Temple and Schur bounds for Mn₄ as a three-armed star

All 4 sites are Mn²⁺ (s = 5/2). H = Σ J Sᵢ·Sⱼ over 3 bonds (model values, cm⁻¹):
J = 4 on 1–4
J = 3 on 1–2, 1–3
Bound E(S), the lowest energy of total spin S, and find the ground state's spin.

Bounds are rounded outwards (lower ones down, upper ones up), and the squared elements w and the terms of Schur's sum are rounded up. Errors and differences come from the printed numbers.

With S(…) summing spins, H is H₀ = 3 S₁·S(2,3,4) plus V = S₁·S₄. If S(2,4) and S(2,3,4) have spins a and b, H₀ has Kambe's levels ε = −1.5 b(b+1) + 1.5 S(S+1) − 13.125. Also S₁·S₄ ≥ −(5/2)×(5/2 + 1) = −8.75.

By Weyl, a sector's nth level is at least its nth ε − 8.75; ρ is this bound for n = 2. Its first Kambe state has ⟨H⟩ = η ≥ E, where each bond of V adds J × projection factors × the dot product of the groups it joins. V's squared elements w to other states follow from 6j symbols, and only nonzero ones are listed. Temple gives E ≥ η − Σw/(ρ − η) if η < ρ. The Schur complement gives E ≥ L if L < ρ and Σ w/(ε − 8.75 − L) ≤ η − L.

S = 5, 21 multiplets: (a, b) = (5, 15/2) at ε = −63.75, (4, 13/2) at −41.25, (5, 13/2) at −41.25, (3, 11/2) at −21.75, …
  η = −63.75 + 1×(1/3)×(−85/4) = −425/6, between −70.8334 and −70.8333, and ρ = −50.
  To (4, 13/2) at −41.25: w < 2.381
  To (5, 13/2) at −41.25: w < 0.7937
  Temple: E ≥ −70.8334 − 3.1747/20.8333 ≥ −70.986.
  Schur: L = −70.985 works, as 2.381/20.985 + 0.7937/20.985 ≤ 0.1135 + 0.0379 = 0.1514 ≤ 0.1516.

S = 4, 24 multiplets: (a, b) = (4, 13/2) at ε = −56.25, (5, 13/2) at −56.25, (3, 11/2) at −36.75, (4, 11/2) at −36.75, …
  η = −56.25 + 1×(4/13)×(−75/4) = −3225/52, between −62.0193 and −62.0192. The lowest ε is degenerate, so Weyl's E ≥ −65 stands.

Diagonalization certifies −70.957280 ≤ E(5) ≤ −70.957279. Errors from that upper end, relative to η − E ≈ −70.8333 + 70.957279 = 0.123979, with Schur and Ritz keeping the lowest Kambe states exactly:
  Weyl: ≥ −72.5 (1244%)
  Temple: ≥ −70.986 (23%)
  1 state: ≥ −70.985 (22%), ≤ −70.8333 (100%)
  3 states: ≥ −70.95747 (0.15%), ≤ −70.9562 (0.87%)
  6 states: ≥ −70.957281 (<0.01%), ≤ −70.957273 (<0.01%)
Second-order perturbation theory, −70.8333 − 2.381/22.5 − 0.7937/22.5 ≈ −70.974, is too low by 13% of η − E.

For other spins Weyl gives E(3) ≥ −57.5 from (3, 11/2), E(6) ≥ −54.5 from (5, 15/2), E(2) ≥ −50 from (2, 9/2), and no less for the rest. So S = 5 is lowest, by between −65 + 70.957279 = 5.957279 and −62.0192 + 70.95728 = 8.93808 cm⁻¹.